Electron capture from hydrogen (n = 2) into N⁶⁺ (n = 10)

An electron in ℝ³ has H = −½Δ − 7/r_A − 1/r_B in atomic units, with A and B fixed R apart. In ξ = (r_A+r_B)/R and η = (r_B−r_A)/R, the level 10mπ of NH⁷⁺ has axial angular momentum m = 1, no node in ξ and 8 nodes in η, and 11nπ has one more in η (the names are those of the united atom). How close do their energies E come for 35 ≤ R ≤ 55?

Bounds are rounded outwards (lower ones down, upper ones up). Percentages and the tables' bounds on the gap come from the printed numbers.

A's n = 10 parabolic state with n₁ = 0, n₂ = 8 has E ≈ −0.2450 − 1/R − 120/(7R²) − 290.8/R³, and B's n = 2 state with n₂ = 0 has E ≈ −1/8 − 7/R + 42/R³. To order 1/R these uncertified curves meet at 6/(3/25) = 50.0, and with all their terms at 45.5. Their combinations have 8 + 0 = 8 or 9 nodes in η.

With E = −2p²/R², 2r_Ar_B(H−E) is the sum of X = −∂(ξ²−1)∂ + 1/(ξ²−1) + p²(ξ²−1) − 8Rξ on ξ > 1 and Y = −∂(1−η²)∂ + 1/(1−η²) + p²(1−η²) − 6Rη on |η| < 1. Both levels use X's lowest eigenvalue α, with Y's ninth or tenth β. Those never coincide, so 10mπ and 11nπ can't cross. As α + β grows with p and vanishes at a level, the level is above a trial energy exactly when α + β > 0 there. On Laguerre and Legendre series, X and Y are diagonal plus a sum of squares. Dropping the squares beyond a cut gives exact floors under α and β, and zeroing the coefficients beyond it gives ceilings.
At R = 44.97 and p = 16.86, 10mπ has α ≤ −314.9 and β ≤ 314.7, so α + β ≤ −0.2, and 11nπ has α ≥ −314.91 and β ≥ 314.99, so α + β ≥ 0.08. In Y, 284.3(1−η²) − 269.8η crests at η = −0.47 with the value 348.3, 33.6 above 10mπ's β ≈ 314.7, so the electron has to tunnel from B to A.

At 44.97, cuts at N Laguerre and L Legendre terms give:
N | L | 10mπ | 11nπ | apart by at least | time
2 | 19 | [−0.530, −0.280] | [−0.518, −0.253] | overlap | 20 ms
2 | 21 | [−0.426, −0.280] | [−0.346, −0.266] | overlap | 20 ms
3 | 24 | [−0.2898, −0.2812] | [−0.2817, −0.2787] | overlap | 20 ms
3 | 27 | [−0.28199, −0.28140] | [−0.28150, −0.28090] | overlap | 20 ms
4 | 30 | [−0.281467, −0.281460] | [−0.280964, −0.280957] | 0.000496 | 20 ms
5 | 33 | [−0.281462, −0.281461] | [−0.280959, −0.280958] | 0.000502 | 30 ms

From 35 to 55 the two trade places. The last column has each one's probability (uncertified) of being on B's side of the crest in Y's potential.
R | 10mπ | 11nπ | gap ≤ | on B
35 | [−0.328, −0.327] | [−0.302, −0.301] | 0.027 | 0.95, 0.10
44.5 | [−0.2830, −0.2829] | [−0.2818, −0.2817] | 0.0013 | 0.93, 0.07
44.8 | [−0.28195, −0.28194] | [−0.28132, −0.28131] | 0.00064 | 0.77, 0.23
44.97 | [−0.2814613, −0.2814612] | [−0.2809582, −0.2809581] | 0.000504 | 0.47, 0.53
45.1 | [−0.28119, −0.28118] | [−0.28061, −0.28060] | 0.00059 | 0.23, 0.77
45.5 | [−0.2806, −0.2805] | [−0.2794, −0.2793] | 0.0013 | 0.03, 0.97
55 | [−0.272, −0.271] | [−0.253, −0.252] | 0.020 | <0.01, >0.99

A table says nothing between its rows, but the product RE falls as R grows, by the virial theorem. So on a stretch [x, y] the gap is at least (y × 11nπ's floor at y − x × 10mπ's ceiling at x)/y. For instance,
on [51.5, 55], (51.5×0.274 − 55×0.253)/55 ≥ 0.00356;
on [49.3, 51.5], (49.3×0.276 − 51.5×0.262)/51.5 ≥ 0.00220;
on [47.9, 49.3], (47.9×0.2776 − 49.3×0.2674)/49.3 ≥ 0.00231;
on [44.981, 45.023], (44.981×0.28143 − 45.023×0.28083)/45.023 ≥ 0.000337;
on [44.939, 44.981], (44.939×0.28153 − 44.981×0.28094)/44.981 ≥ 0.000327;
on [44.894, 44.939], (44.894×0.28166 − 44.939×0.28104)/44.939 ≥ 0.000337;
on [35.1, 38.8], (35.1×0.326 − 38.8×0.293)/38.8 ≥ 0.00191;
on [35, 35.1], (35×0.327 − 35.1×0.302)/35.1 ≥ 0.0240.
28 stretches prove a gap of at least 0.000300, 48 stretches (1.7 s) prove 0.000460, and 94 stretches (3.3 s) prove 0.000495. So the least gap is in [0.000495, 0.000504], which fixes it to 1.8%; its top end is 0.40% of hydrogen's n = 2 binding energy.

The slopes of the two series differ by 6/R² − 34.3/R³ − 998/R⁴ = 0.00234 at R = 45.0. With that, Landau–Zener theory (no bound) gives even odds of capture in one passage at the radial speed π(0.000504)²/(2 ln 2 × 0.00234) = 0.00025.